Bounds on the magnetization of the Kondo lattice model on the stub chain at n = 1

Spin-½ electrons move on an infinite one-dimensional lattice with sites A, B and C in each cell. Each site i also has a localized spin ½, labelled i′. Each cell's bonds, with the far end's cell offset in brackets, are of two types:
  α (backbone): A–B, B–A(1), with t = 1
  β (stubs): A–C, with t = 1.5
Coordination numbers are 3 for A, 2 for B, and 1 for C.

  H = −Σ_bonds t T_ij + Σ_sites J_K S_i·S_i′,

with T_ij = Σ_σ (c†_iσ c_jσ + h.c.) and S_i the spin at i. Here J_K = 2. There is n = 1 electron per site. Let m be twice the total Sᶻ per site, and e(m) the lowest energy per site at that m. How large can m be in a ground state, with and without a field term −b m?

Bounds are rounded outwards (lower ones down, upper ones up), and the lines' intercepts down; a tiny safety margin can shift even round values. Percentages come from the printed numbers, and the percentage of saturation is rounded up.

Lower bounds come from Anderson's argument. In a symmetry-averaged state equivalent terms have equal means, so one cell of H − 2bSᶻ has the same mean as any cluster operator h with the same total coefficient for each type of term. That mean is at least the lowest level of h over all particle numbers. The coefficients are optimized on the sites A0 B0 C0, and then on A0 B0 C0 A1 C1, in 3 s a point. Sites are named by position, so B1 is site B of cell 1. Upper bounds are from matrix-product states of bond dimension up to 56. The gap between the two is given relative to the energy 0.500 that the lowest trial state gains over uncorrelated sites, filled at random so as to minimize just the on-site terms. These have energy −1.500.

At m = 1/3, with sites numbered from 1 as listed, the coefficients on three sites, at b = 0.21, round to
  h = −2 T_12 − 1.5 T_13 + 2 S_1·S_1′ + 2 S_2·S_2′ + 2 S_3·S_3′ − 0.42 Sᶻ_1 − 0.42 Sᶻ_1′ − 0.42 Sᶻ_2 − 0.42 Sᶻ_2′ − 0.42 Sᶻ_3 − 0.42 Sᶻ_3′.
With 0, 1, 2, … electrons the lowest levels are about −0.63, −3.99, −5.89, −6.756, −5.89, −3.99, −0.63. The proved minimum gives e ≥ [−6.7563 + 0.21]/3 ≥ −2.183. A separate certificate, not shown, has less rounded coefficients, and its own minimum over all particle numbers gives −2.182.

At m = 5/3, the coefficients on three sites, at b = 3.04, round to
  h = −2 T_12 − 1.5 T_13 + 2 S_1·S_1′ + 2 S_2·S_2′ + 2 S_3·S_3′ − 6.08 Sᶻ_1 − 6.08 Sᶻ_1′ − 6.08 Sᶻ_2 − 6.08 Sᶻ_2′ − 6.08 Sᶻ_3 − 6.08 Sᶻ_3′.
The levels are about −9.12, −14.16, −16.700, −16.740, −16.700, −14.16, −9.12. The proved minimum gives e ≥ [−16.7401 + 3.04 × 5]/3 ≥ −0.514.

The table's other lower bounds, including all those on 5 sites, come from separate certificates that are not shown. Unless stated otherwise, what follows uses the better lower bound in each row. Full polarization is m = 2. Each certificate holds at every m, as a line of slope b below e(m).
m | lower bound, 3 sites | lower bound, 5 sites | upper bound | gap | the better bound's line
0 | −2.252 | −2.088 | −2.000 | 18% | −2.088
1/3 | −2.182 | −2.007 | −1.905 | 20% | −2.091 + 0.25m
2/3 | −2.113 | −1.905 | −1.803 | 20% | −2.122 + 0.325m
1 | −1.820 | −1.683 | −1.513 | 34% | −2.535 + 0.852m
4/3 | −1.526 | −1.273 | −1.219 | 11% | −4.052 + 2.084m
5/3 | −0.514 | −0.508 | −0.455 | 11% | −5.547 + 3.023m
The fully polarized state is a single product state, with e(2) = 0.5 exactly.

Without a field, no line may lie above a trial energy at the ground state's m. Here the state with m = 0 reaches −2.000, so m ≤ (−2.000 + 2.091)/0.25 ≤ 0.37. That is 19% of saturation at most. By convexity and spin reversal e(0) is the minimum, so full polarization costs at least 0.500 + 2.000 = 2.5 and at most 0.500 + 2.088 = 2.588 per site. To beat the state with m = 5/3, saturation needs b ≥ (0.500 + 0.455)/(1/3) ≥ 2.865.

In a field, m minimizes e − bm. A line a + sm and a trial value Φ of e − bm then require a + (s − b)m ≤ Φ.
  At b = 0.6 the state with m = 2/3 reaches −2.203, so m ≥ (−2.203 + 2.091)/(0.25 − 0.6) ≥ 0.32 and m ≤ (−2.203 + 4.052)/(2.084 − 0.6) ≤ 1.25.
  At b = 1.2 the state with m = 4/3 reaches −2.819, so m ≥ (−2.819 + 2.535)/(0.852 − 1.2) ≥ 0.81 and m ≤ (−2.819 + 4.052)/(2.084 − 1.2) ≤ 1.40.
  At b = 1.8 the state with m = 4/3 reaches −3.619, so m ≥ (−3.619 + 2.535)/(0.852 − 1.8) ≥ 1.14 and m ≤ (−3.619 + 4.052)/(2.084 − 1.8) ≤ 1.53.
  At b = 2.4 the state with m = 5/3 reaches −4.455, so m ≥ (−4.455 + 4.052)/(2.084 − 2.4) ≥ 1.27 and m ≤ (−4.455 + 5.547)/(3.023 − 2.4) ≤ 1.76.

Convexity also brackets the field that holds a given m between chords (lower limits under 0.01 are left out):
  m = 1/3: b ≤ (−1.803 + 2.007)/(1/3) ≤ 0.62
  m = 2/3: b ≥ (−1.905 + 2.000)/(2/3) ≥ 0.14 and b ≤ (−1.219 + 1.905)/(2/3) ≤ 1.03
  m = 1: b ≥ (−1.683 + 1.803)/(1/3) ≥ 0.36 and b ≤ (−1.219 + 1.683)/(1/3) ≤ 1.40
  m = 4/3: b ≥ (−1.273 + 1.803)/(2/3) ≥ 0.79 and b ≤ (−0.455 + 1.273)/(1/3) ≤ 2.46
  m = 5/3: b ≥ (−0.508 + 1.219)/(1/3) ≥ 2.13 and b ≤ (0.500 + 0.508)/(1/3) ≤ 3.03